24 strictly correlated electrons in a super-Gaussian cloud

In continuous three-dimensional space, 24 electrons have a density ρ ∝ exp(−r³). Pairs at distance d repel with w = 1/d. V is the least mean repulsion of any plan, a joint distribution of the 24 positions with density ρ.

Bounds on V are rounded outwards (lower ones down, upper ones up), and percentages come from the printed numbers unless stated otherwise. Each ⟨1/r⟩_k is rounded up.

A simple plan puts electron k in the k-th concentric shell of unit charge, in a random direction. By Newton's theorem it sees the inner ones as central charges, so V ≤ Σ(k − 1)⟨1/r⟩_k ≤ 1·2.52 + 2·2.10 + 3·1.86 + 4·1.70 + 5·1.57 + 6·1.47 + 7·1.39 + 8·1.32 + 9·1.26 + 10·1.21 + 11·1.16 + 12·1.11 + 13·1.07 + 14·1.03 + 15·0.988 + 16·0.951 + 17·0.915 + 18·0.879 + 19·0.843 + 20·0.804 + 21·0.762 + 22·0.711 + 23·0.628 ≤ 274.

Upper bounds. The mean number N(r) within r is 1, 2, … at r = 0.349, 0.443, 0.511, 0.567, 0.616, 0.660, 0.701, 0.740, 0.778, 0.814, 0.850, 0.885, 0.921, 0.957, 0.994, 1.03, 1.07, 1.12, 1.16, 1.21, 1.28, 1.35, 1.47. Cut ρ into 2400 thin shells of equal weight, deal them into 100 equally likely configurations, optimize each one's angles and rotate it at random. Placing electrons at N(r) = t, 1 + t, 2 + t, … for 0 < t < 1 gives V ≤ 243.808, the zigzag t, 2 − t, 2 + t, 4 − t, 4 + t, … gives 243.717, and annealing the deal gives 243.624 (17 s).

Lower bounds. Suppose w ≥ g = u(r) + u(r′) + Σ_{l≤L} K_l(r, r′) P_l(cos θ) at all radii and mutual angles θ, where each kernel K_l is positive semidefinite. Summed over all pairs and self-pairs, its term is a sum of squared multipole moments, which average at least those of ρ (zero for l > 0). So V ≥ 23∫ρu + ½∬ρρK₀ − ½Σ∫ρK_l(r, r). A semidefinite program finds g in 22 radial splines, and interval arithmetic checks it everywhere, lowering it slightly where needed. Gaps to the best plan are relative to its repulsion:
L | unknowns | V ≥ | gap | time | g at r = r′ = 0.88
0 | 253 | 166.106 | 32% | 4 s | 0.568
1 | 506 | 221.241 | 9.2% | 8 s | 0.803 + 0.381 cos θ
2 | 759 | 234.231 | 3.9% | 11 s | 0.879 + 0.493 cos θ + 0.183 P₂
3 | 1012 | 240.738 | 1.2% | 11 s | 0.933 + 0.594 cos θ + 0.306 P₂ + 0.128 P₃
4 | 1265 | 242.685 | 0.39% | 19 s | 0.960 + 0.645 cos θ + 0.378 P₂ + 0.187 P₃ + 0.062 P₄
6 | 1771 | 243.420 | 0.084% | 24 s | 0.984 + 0.696 cos θ + 0.449 P₂ + 0.258 P₃ + 0.125 P₄ + 0.047 P₅ + 0.010 P₆
8 | 2277 | 243.424 | 0.082% | 36 s | 0.984 + 0.696 cos θ + 0.449 P₂ + 0.257 P₃ + 0.125 P₄ + 0.047 P₅ + 0.010 P₆
Terms of g under 0.0005 in size are left out.

So 243.424 ≤ V ≤ 243.624. What follows is uncertified. In the best plan, multipole fluctuations account for 3% of the unrounded gap (l = 1), 4% (l = 2), 5% (l = 3), 7% (l = 4), 5% (l = 5) and 5% (l = 6). The rest is any other l, w − g on the plan's pairs, and discretization.

The bound's derivative approximates the Kantorovich potential v = δV/δρ; a trap −v would balance the repulsion. The last three columns are averages over the best plan, for an electron at r and for the count within r:
r | N(r) | ρ | v − v(1.7) | r² × outward force | distance to nearest neighbour | count's variance
0.2 | 0.19 | 5.7 | 15.3 | 0.18 | 0.60 | 0.2
0.29 | 0.58 | 5.6 | 14.8 | 0.56 | 0.60 | 0.2
0.52 | 3.15 | 5.0 | 12.8 | 2.88 | 0.61 | 1.1
0.65 | 5.76 | 4.4 | 11.3 | 5.16 | 0.64 | 0.9
0.75 | 8.26 | 3.8 | 10.1 | 7.30 | 0.63 | 2.4
0.84 | 10.73 | 3.2 | 8.88 | 9.26 | 0.65 | 3.1
0.93 | 13.26 | 2.6 | 7.71 | 11.16 | 0.70 | 1.9
1 | 15.17 | 2.1 | 6.82 | 12.55 | 0.72 | 2.5
1.1 | 17.66 | 1.5 | 5.59 | 14.39 | 0.73 | 1.2
1.3 | 21.33 | 0.64 | 3.39 | 17.17 | 0.80 | 1.1
1.5 | 23.18 | 0.20 | 1.54 | 18.97 | 0.93 | 0.7
1.7 | 23.82 | 0.042 | 0 | 20.18 | 1.1 | 0.1

How closely the rounded series for g follow w at r = r′ = 0.88 (rounded and not yet lowered, they can slightly exceed it):
θ | w | L = 1 | L = 2 | L = 4 | L = 8
15° | 4.353 | 1.171 | 1.520 | 2.116 | 2.382
30° | 2.195 | 1.133 | 1.420 | 1.817 | 1.940
45° | 1.485 | 1.072 | 1.273 | 1.452 | 1.473
60° | 1.136 | 0.994 | 1.103 | 1.136 | 1.135
75° | 0.933 | 0.902 | 0.933 | 0.920 | 0.931
90° | 0.804 | 0.803 | 0.788 | 0.794 | 0.803
105° | 0.716 | 0.704 | 0.678 | 0.715 | 0.715
120° | 0.656 | 0.613 | 0.610 | 0.654 | 0.655
150° | 0.588 | 0.473 | 0.566 | 0.578 | 0.588
180° | 0.568 | 0.422 | 0.569 | 0.568 | 0.568

Each program's dual is a relaxed pair distribution. In any plan 24 + 2⟨Σ_{i<j} P_l(cos θ)⟩ is a mean square, but these distributions need to keep it nonnegative only for l ≤ L:
l | L = 1 | L = 2 | L = 4 | L = 8 | plan
1 | 0.1 | 0.03 | 0.1 | 0.2 | 0.1
2 | −247 | 1.3 | 0.2 | 0.3 | 0.3
3 | 58 | −254 | 2.1 | 0.5 | 0.9
4 | 222 | 206 | 7 | 10 | 9
5 | −18 | 18 | −106 | 5 | 8
6 | −132 | 186 | 156 | 2.1 | 5